Ten pairs in 30 levels of a rectangular box, with a separable coupling

A grain has 30 twofold levels at ε₁, …, ε₃₀ = 0, 0.8, 2, 3.2, 4, 6.2, 8, 10, 11, 11, 11, 12.2, 13.8, 14, 14, 17, 18, 18.2, 18.8, 20, 20.2, 21.2, 21.8, 24, 25.4, 27, 27.8, 28, 28.2, 29. With b_i† creating a pair in level i and n_i = b_i†b_i = 0 or 1, H = Σ 2ε_i n_i − Σ G_ij b_i†b_j, where G_ij = 3.2·ij/900. Bound the lowest energy E of 20 electrons that are all paired (3.0×10⁷ states).

Bounds are rounded outwards (lower ones down, upper ones up). Gaps come from the printed numbers.

The best single filling of ten levels gives E ≤ 112.4 − 68/45 ≤ 110.889. Second-order perturbation theory lowers that by 0.32²/0.0676 + 0.352²/0.142 + 0.469²/2.32 + 0.427²/2.24 + … (200 terms) ≈ 4.818, to 106.071, which the bounds below show to be over E. ⟨H⟩ is linear in the positive matrix P_ij = ⟨b_i†b_j⟩ of trace 10, and a single pair's energies are ≥ −0.03, 1.49, 3.63, 5.43, …, so E ≥ 10·(−0.03) = −0.30. Yang's cap of 10·21/30 = 7 on P's eigenvalues gives E ≥ 7·(−0.03) + 3·1.49 ≥ 4.26.

Projected BCS gives E ≤ 71.655, a gain of 39.234 on the single filling, and gaps are shares of that. Minimizing ⟨H⟩ under more and more conditions that every state obeys (⪰ 0 marks a Gram matrix) gives lower bounds:
(1) P ⪰ 0, ⟨n_i⟩ ≤ 1 and Σ⟨n_i⟩ = 10 (465 moments, 0.3 s): E ≥ 35.262, gap 93%. This optimum has |P(1,2)| = 1.00, above √((1 − ⟨n₁⟩)(1 − ⟨n₂⟩)) = √((1 − 1.00)(1 − 1.00)), which (2) forbids.
(2) Holes, ⟨b_i b_j†⟩ ⪰ 0 (465 moments, 0.4 s): E ≥ 44.323, gap 70%.
(3) Positive density matrices for all 435 sets of two levels (900 moments, 2 s): E ≥ 44.323, no gain to these digits.
(4) ⟨n_i n_j⟩ ⪰ 0 and Σ_j ⟨n_i n_j⟩ = 10⟨n_i⟩ (900 moments, 2 s): E ≥ 71.113, gap 1.4%.
(5) The 60 matrices ⟨m b_i†b_j + (1 − m) b_j b_i†⟩ ⪰ 0, with m = n_k or 1 − n_k and i, j ≠ k (900 moments, 5 s): E ≥ 71.113, no gain to these digits.
At (5), dropping (2) gives 71.105, (3) gives 44.448 and (4) gives 46.795.

Some of the moments at some of these optima (uncertified), beside the trial states':
optimum | (1) | (2) | (4) | projected BCS
⟨n₁⟩ | 1.00 | 0.98 | 1.00 | 1.00
⟨n₇⟩ | 0.24 | 0.36 | 0.47 | 0.48
⟨n₈⟩ | 0.17 | 0.24 | 0.28 | 0.28
⟨n₉⟩ | 0.16 | 0.23 | 0.23 | 0.24
⟨n₁₀⟩ | 0.20 | 0.28 | 0.26 | 0.26
⟨n₁₁⟩ | 0.24 | 0.34 | 0.28 | 0.28
⟨n₁₂⟩ | 0.22 | 0.30 | 0.24 | 0.24
⟨n₁₃⟩ | 0.19 | 0.26 | 0.19 | 0.20
⟨n₁₄⟩ | 0.21 | 0.29 | 0.20 | 0.21
⟨n₃₀⟩ | 0.18 | 0.23 | 0.13 | 0.12
P(10,1) | 0.45 | 0.07 | 0.02 | 0.02
P(10,9) | 0.18 | 0.25 | 0.20 | 0.20
P(10,11) | 0.22 | 0.31 | 0.26 | 0.21
P(10,12) | 0.21 | 0.29 | 0.21 | 0.20
P(10,30) | 0.19 | 0.26 | 0.14 | 0.15
P's top eigenvalue | 10.00 | 8.31 | 4.21 | 4.19

So E is 71.113 to 71.655, with the lower bound from step (4), whose own certificate isn't printed. Other sectors are bounded by separate runs of step (5) and of the trial states. With levels 10 and 11 blocked by single electrons (energy 11 + 11) and nine pairs in the rest, the total is 84.914 to 85.363. Breaking that pair changes the energy by 13.259 to 14.250, against 0 without interaction. With levels 9 and 11 blocked by single electrons (energy 11 + 11) and nine pairs in the rest, the total is 84.471 to 84.905. Breaking that pair changes the energy by 12.816 to 13.792, against 0 without interaction.